Order of two Bloch levels at X in a face-centred cubic lattice with space group Fm3̄m

A particle in the infinite continuum has H = −∇² + V, with

V = −2.5 C₁
C₁ = cos 3x cos 3y cos z + cyclic

Lengths are in units of a/2π and energies of (2πħ/a)²/2m, for a cube of side a. Reciprocal vectors G = (h, j, l) have integer entries that are all even or all odd, and |G|² = h² + j² + l².

At Bloch vector k = (1, 0, 0), sector A is even under (x, y, z) → (−x, y, z), (x, −z, −y) and (x, y, −z). Sector B is even under (x, z, y), and odd under (−x, y, z) and (−x, y, −z). Bound their lowest levels, E_A and E_B, and Δ = E_B − E_A. “+ cyclic” adds the two images, under x → y → z → x, of all the terms before it in its sum.

Bounds are rounded outwards (lower ones down, upper ones up), and each term in a sum's upper bound is rounded up. Percentages, and bounds on Δ for this V, come from the printed numbers.

Term by term, V ≥ v = −(2.5×3) = −7.5.

Sector A has symmetrized waves of kinetic energy 1, 2, 5, …, of which five are needed.

function | kinetic energy t | mean square
f₁ = cos x | 1 | 1/2
f₂ = cos 2x cos 3y cos z + cos 2x cos y cos 3z | 14 | 1/4
f₃ = cos 3y cos 3z | 18 | 1/4
f₄ = cos 2x cos 3y cos 3z | 22 | 1/8
f₅ = cos 4x cos 3y cos z + cos 4x cos y cos 3z | 26 | 1/4

C₁f₁ = (1/2) f₂ + (1/2) f₃ + (1/2) f₄ + (1/2) f₅
Vf₁ = −1.25 f₂ − 1.25 f₃ − 1.25 f₄ − 1.25 f₅

So f₁ has energy θ = 1, and squared couplings (after normalization) w₂ = 1.25²/2 = 0.78125, w₃ = 1.25²/2 = 0.78125, w₄ = 1.25²/4 = 0.390625 and w₅ = 1.25²/2 = 0.78125. W = V − v is nonnegative with mean 7.5 in f₁, so Cauchy–Schwarz gives W ≥ |Wf₁⟩⟨Wf₁|/⟨f₁, Wf₁⟩ (Aronszajn). This rank-one term lifts the lowest level of −∇² + v from −6.5 to at least E, for any E between that and the next level, −5.5, at which Σ w/(t + v − E) ≤ 7.5²/(E + 6.5) − 7.5. At E = −5.51 the left side is 0.78125/12.01 + 0.78125/16.01 + 0.390625/20.01 + 0.78125/24.01 ≤ 0.066 + 0.049 + 0.020 + 0.033 = 0.168 and the right is at least 49.318, so E_A ≥ −5.51. V averages 0 in f₂, so f₁ + u f₂ has energy (1 − 1.25 u + 7 u²)/(1 + 0.5 u²), and u = 0.096 gives E_A ≤ 0.95.

Sector B starts at t = 1, 5, 6, …, of which four are needed.

function | t | mean square
g₁ = sin x | 1 | 1/2
g₂ = sin 2x cos 3y cos z + sin 2x cos y cos 3z | 14 | 1/4
g₃ = sin 2x cos 3y cos 3z | 22 | 1/8
g₄ = sin 4x cos 3y cos z + sin 4x cos y cos 3z | 26 | 1/4

C₁g₁ = −(1/2) g₂ + (1/2) g₃ + (1/2) g₄
Vg₁ = 1.25 g₂ − 1.25 g₃ − 1.25 g₄

Here θ = 1, and w₂ = 1.25²/2 = 0.78125, w₃ = 1.25²/4 = 0.390625 and w₄ = 1.25²/2 = 0.78125. Now W has mean 7.5, and E = −2.51 lies between −6.5 and −2.5. The sum is 0.78125/9.01 + 0.390625/17.01 + 0.78125/21.01 ≤ 0.087 + 0.023 + 0.038 = 0.148, against 7.5²/3.99 − 7.5 ≥ 6.597, so E_B ≥ −2.51. V averages 0 in g₂, so g₁ + u g₂ has energy (1 + 1.25 u + 7 u²)/(1 + 0.5 u²), and u = −0.096 gives E_B ≤ 0.95.

So far −3.46 ≤ Δ ≤ 6.46, which leaves the order open. Now let P project on a sector's n functions of least kinetic energy, listed above or not. Ritz's upper bound ignores the rest. Schur's lower bound keeps the couplings to them, but lowers V to −7.5 among them. Aronszajn's lowers W = V + 7.5 ≥ 0 to WP(PWP)⁻¹PW, and also bounds the second level, which Temple's inequality needs.

sector | n | Ritz (upper) | Schur | Aronszajn | Temple | (upper − best lower)/splitting | time
A | 1 | 1.00 | −5.51 | −5.51 | no bound | 1.3×10⁴% | 3 ms
A | 3 | 1.00 | −1.57 | −1.51 | no bound | 5041% | 3 ms
A | 7 | 1.00 | 0.70 | 0.71 | −3.70 | 582% | 3 ms
A | 17 | 0.874 | 0.826 | 0.827 | −0.076 | 94% | 4 ms
A | 38 | 0.84001 | 0.83973 | 0.83974 | 0.82438 | 0.54% | 6 ms
A | 85 | 0.83977076 | 0.83976991 | 0.83976992 | 0.83968834 | 0.0017% | 13 ms
B | 1 | 1.00 | −2.51 | −2.51 | no bound | 7049% | 4 ms
B | 3 | 1.00 | 0.79 | 0.79 | −2.98 | 422% | 4 ms
B | 7 | 0.940 | 0.866 | 0.867 | 0.610 | 147% | 4 ms
B | 17 | 0.88997 | 0.88947 | 0.88947 | 0.88537 | 1.0% | 5 ms
B | 39 | 0.889628 | 0.889555 | 0.889556 | 0.888525 | 0.14% | 9 ms
B | 88 | 0.88956416 | 0.88956411 | 0.88956411 | 0.88956285 | 0.00010% | 20 ms

Hence 0.04979335 ≤ Δ ≤ 0.04979424, and A is lower. Among all the levels at this k (uncertified), E_A is band 1 and E_B is band 2.

First-order perturbation theory gives Δ = 0, missing the splitting. Second order gives 1 − 0.78125/13 − 0.78125/17 − 0.390625/21 − 0.78125/25 ≈ 0.84410 for A, which is provably too high, by about 8.7% of |Δ|. For B it gives 1 − 0.78125/13 − 0.390625/21 − 0.78125/25 ≈ 0.89005, which is provably too high, by about 0.98% of |Δ|.

With λV in place of V, the two unrounded second-order sums predict Δ ≈ 0.04596 λ².

λ | predicted | certified Δ
−1 | 0.0460 | [0.0497, 0.0498]
0.25 | 0.00287 | [0.00288, 0.00289]
0.5 | 0.0115 | [0.0116, 0.0117]
1 | 0.0460 | [0.0497, 0.0498]
2 | 0.184 | [0.308, 0.309]
4 | 0.735 | [4.11, 4.12]